Order of two Bloch levels at K in a hexagonal lattice with space group P3̄1m

A particle in the infinite continuum has H = −∇² + V, with

V = −0.8 C₁ − C₂
C₁ = cos 2x + cos 2y + cos(2x − 2y)
C₂ = cos(2x − y + z) + cos(x − 2y − z) + cos(x + y − z)

The coordinates are the phases bᵢ·r of the cell's reciprocal basis, so ∇² = ∂x² + ∂x∂y + ∂y² + 1.5∂z², with energies in units of ħ²b₁²/2m. Reciprocal vectors G = (h, j, l) have integer entries, and |G|² = h² + hj + j² + 1.5l².

At Bloch vectors ±k, with k = (1/3, 1/3, 0), sector A is odd under (x, y, z) → (−x, −x + y, z) and (−x, −y, −z). Sector B is even under (−x, −x + y, z), and odd under (−x + y, y, −z). Bound their lowest levels, E_A and E_B, and Δ = E_B − E_A.

Bounds are rounded outwards (lower ones down, upper ones up), and each term in a sum's upper bound is rounded up. Percentages, and bounds on Δ for this V, come from the printed numbers.

Term by term, V ≥ v = −(0.8×3 + 1×3) = −5.4.

Sector A has symmetrized waves of kinetic energy 1/3, 4/3, 11/6, …, of which 13 are needed.

function | kinetic energy t | mean square
f₁ = sin(2x/3 − y/3) + sin(x/3 + y/3) | 1/3 | 1
f₂ = sin(5x/3 − y/3) + sin(4x/3 + y/3) | 7/3 | 1
f₃ = sin(4x/3 − 5y/3) − sin(x/3 − 5y/3) | 7/3 | 1
f₄ = sin(4x/3 − 2y/3 + z) + sin(2x/3 + 2y/3 − z) | 17/6 | 1
f₅ = sin(5x/3 − 4y/3 + z) + sin(x/3 + 4y/3 − z) | 23/6 | 1
f₆ = sin(4x/3 − 5y/3 − z) − sin(x/3 − 5y/3 − z) | 23/6 | 1
f₇ = sin(7x/3 − 5y/3) + sin(2x/3 + 5y/3) | 13/3 | 1
f₈ = sin(5x/3 − 7y/3) − sin(2x/3 − 7y/3) | 13/3 | 1
f₉ = sin(7x/3 − 2y/3 + z) + sin(5x/3 + 2y/3 − z) | 35/6 | 1
f₁₀ = sin(5x/3 − 7y/3 − z) − sin(2x/3 − 7y/3 − z) | 35/6 | 1
f₁₁ = sin(8x/3 − y/3) + sin(7x/3 + y/3) | 19/3 | 1
f₁₂ = sin(8x/3 − 7y/3) + sin(x/3 + 7y/3) | 19/3 | 1
f₁₃ = sin(8x/3 − 4y/3 + z) + sin(4x/3 + 4y/3 − z) | 41/6 | 1

C₁f₁ = −(1/2) f₂ − (1/2) f₃ + (1/2) f₇ − (1/2) f₈ + (1/2) f₁₁ + (1/2) f₁₂
C₂f₁ = −(1/2) f₄ − (1/2) f₅ + (1/2) f₆ + (1/2) f₉ + (1/2) f₁₀ + (1/2) f₁₃
Vf₁ = 0.4 f₂ + 0.4 f₃ + 0.5 f₄ + 0.5 f₅ − 0.5 f₆ − 0.4 f₇ + 0.4 f₈ − 0.5 f₉ − 0.5 f₁₀ − 0.4 f₁₁ − 0.4 f₁₂ − 0.5 f₁₃

So f₁ has energy θ = 1/3, and squared couplings (after normalization) w₂ = 0.4² = 0.16, w₃ = 0.4² = 0.16, w₄ = 0.5² = 0.25, w₅ = 0.5² = 0.25, w₆ = 0.5² = 0.25, w₇ = 0.4² = 0.16, w₈ = 0.4² = 0.16, w₉ = 0.5² = 0.25, w₁₀ = 0.5² = 0.25, w₁₁ = 0.4² = 0.16, w₁₂ = 0.4² = 0.16 and w₁₃ = 0.5² = 0.25. Orthogonal to f₁, H ≥ t + v ≥ 4/3 − 5.4 = −61/15. By the Schur complement, any E below −61/15 with Σ w/(t + v − E) ≤ θ − E is a lower bound. At E = −4.07 the sum is 0.32/(301/300) + 0.25/(451/300) + 0.5/(751/300) + 0.32/(901/300) + 0.5/(1351/300) + 0.32/(1501/300) + 0.25/(1651/300) ≤ 0.319 + 0.167 + 0.200 + 0.107 + 0.112 + 0.064 + 0.046 = 1.015, and θ − E = 1321/300, so E_A ≥ −4.07. Temple's inequality gives nothing from f₁, since −61/15, the bound on the sector's second level, doesn't exceed θ. V averages 0.4 in f₄, so f₁ + u f₄ has energy (1/3 + u + (97/30) u²)/(1 + u²), and u = −0.17 gives E_A ≤ 0.25.

Sector B starts at t = 1/3, 4/3, 11/6, …, of which eight are needed.

function | t | mean square
g₁ = sin(2x/3 − y/3) − sin(x/3 − 2y/3) − sin(x/3 + y/3) | 1/3 | 3/2
g₂ = sin(5x/3 − 4y/3) + sin(5x/3 − y/3) − sin(4x/3 − 5y/3) − sin(4x/3 + y/3) − sin(x/3 − 5y/3) − sin(x/3 + 4y/3) | 7/3 | 3
g₃ = sin(4x/3 − 2y/3 + z) − sin(2x/3 − 4y/3 − z) − sin(2x/3 + 2y/3 − z) | 17/6 | 3/2
g₄ = sin(5x/3 − 4y/3 + z) + sin(5x/3 − y/3 + z) − sin(4x/3 − 5y/3 − z) − sin(4x/3 + y/3 − z) − sin(x/3 − 5y/3 − z) − sin(x/3 + 4y/3 − z) | 23/6 | 3
g₅ = sin(7x/3 − 5y/3) + sin(7x/3 − 2y/3) − sin(5x/3 − 7y/3) − sin(5x/3 + 2y/3) − sin(2x/3 − 7y/3) − sin(2x/3 + 5y/3) | 13/3 | 3
g₆ = sin(7x/3 − 5y/3 + z) + sin(7x/3 − 2y/3 + z) − sin(5x/3 − 7y/3 − z) − sin(5x/3 + 2y/3 − z) − sin(2x/3 − 7y/3 − z) − sin(2x/3 + 5y/3 − z) | 35/6 | 3
g₇ = sin(8x/3 − 7y/3) + sin(8x/3 − y/3) − sin(7x/3 − 8y/3) − sin(7x/3 + y/3) − sin(x/3 − 8y/3) − sin(x/3 + 7y/3) | 19/3 | 3
g₈ = sin(8x/3 − 4y/3 + z) − sin(4x/3 − 8y/3 − z) − sin(4x/3 + 4y/3 − z) | 41/6 | 3/2

C₁g₁ = (1/2) g₂ − (1/2) g₅ + (1/2) g₇
C₂g₁ = −(1/2) g₃ + (1/2) g₄ − (1/2) g₆ + (1/2) g₈
Vg₁ = −0.4 g₂ + 0.5 g₃ − 0.5 g₄ + 0.4 g₅ + 0.5 g₆ − 0.4 g₇ − 0.5 g₈

Here θ = 1/3, and w₂ = 0.4²×2 = 0.32, w₃ = 0.5² = 0.25, w₄ = 0.5²×2 = 0.5, w₅ = 0.4²×2 = 0.32, w₆ = 0.5²×2 = 0.5, w₇ = 0.4²×2 = 0.32 and w₈ = 0.5² = 0.25. E must stay below 4/3 − 5.4 = −61/15. At E = −4.07 the sum is 0.32/(301/300) + 0.25/(451/300) + 0.5/(751/300) + 0.32/(901/300) + 0.5/(1351/300) + 0.32/(1501/300) + 0.25/(1651/300) ≤ 0.319 + 0.167 + 0.200 + 0.107 + 0.112 + 0.064 + 0.046 = 1.015, and θ − E = 1321/300, so E_B ≥ −4.07. Temple fails, as −61/15 ≤ θ. V averages −0.4 in g₂, so g₁ + u g₂ has energy (1/3 − 1.6 u + (58/15) u²)/(1 + 2 u²), and u = 0.22 gives E_B ≤ 0.16.

So far −4.32 ≤ Δ ≤ 4.23, which leaves the order open. Now let P project on a sector's n functions of least kinetic energy, listed above or not. Ritz's upper bound ignores the rest. Schur's lower bound keeps the couplings to them, but lowers V to −5.4 among them. Aronszajn's lowers W = V + 5.4 ≥ 0 to WP(PWP)⁻¹PW, and also bounds the second level, which Temple's inequality needs.

sector | n | Ritz (upper) | Schur | Aronszajn | Temple | (upper − best lower)/splitting | time
A | 1 | 0.34 | −4.07 | −4.07 | no bound | 1652% | 4 ms
A | 4 | 0.34 | −3.25 | −3.11 | no bound | 1292% | 5 ms
A | 9 | 0.08 | −2.01 | −1.81 | no bound | 708% | 5 ms
A | 25 | −0.22 | −0.61 | −0.57 | −1.47 | 131% | 8 ms
A | 61 | −0.322 | −0.357 | −0.355 | −0.554 | 12% | 18 ms
A | 144 | −0.3411 | −0.3425 | −0.3424 | −0.3593 | 0.49% | 63 ms
A | 224 | −0.34200 | −0.34211 | −0.34211 | −0.34415 | 0.041% | 0.1 s
B | 1 | 0.34 | −4.07 | −4.07 | no bound | 1652% | 4 ms
B | 4 | 0.34 | −3.31 | −3.12 | no bound | 1296% | 4 ms
B | 9 | −0.13 | −1.81 | −1.51 | no bound | 517% | 5 ms
B | 20 | −0.50 | −0.73 | −0.69 | −4.21 | 71% | 6 ms
B | 44 | −0.596 | −0.614 | −0.613 | −0.985 | 6.4% | 10 ms
B | 97 | −0.60869 | −0.60908 | −0.60906 | −0.62512 | 0.14% | 25 ms
B | 214 | −0.6090080 | −0.6090092 | −0.6090092 | −0.6090975 | 0.00045% | 0.1 s

Hence −0.2670092 ≤ Δ ≤ −0.2668980, and B is lower. The table's percentages take the splitting as 0.2669536. Among all the levels at this k (uncertified), E_A is shared by bands 2 and 3 and E_B is band 1.

First-order perturbation theory gives Δ = 0, missing the splitting. Second order gives 1/3 − 0.32/2 − 0.25/2.5 − 0.5/3.5 − 0.32/4 − 0.5/5.5 − 0.32/6 − 0.25/6.5 ≈ −0.3322 for A, which is provably too high, by about 3.7% of |Δ|. For B it gives 1/3 − 0.32/2 − 0.25/2.5 − 0.5/3.5 − 0.32/4 − 0.5/5.5 − 0.32/6 − 0.25/6.5 ≈ −0.3322, which is provably too high, by about 104% of |Δ|.

With λV in place of V, second order predicts Δ ≈ 0 at every λ.

λ | certified Δ
−1 | [0.0659, 0.0661]
0.25 | [−0.00272, −0.00271]
0.5 | [−0.0262, −0.0261]
1 | [−0.268, −0.266]
2 | [−1.36, −1.34]
4 | [−3.89, −3.77]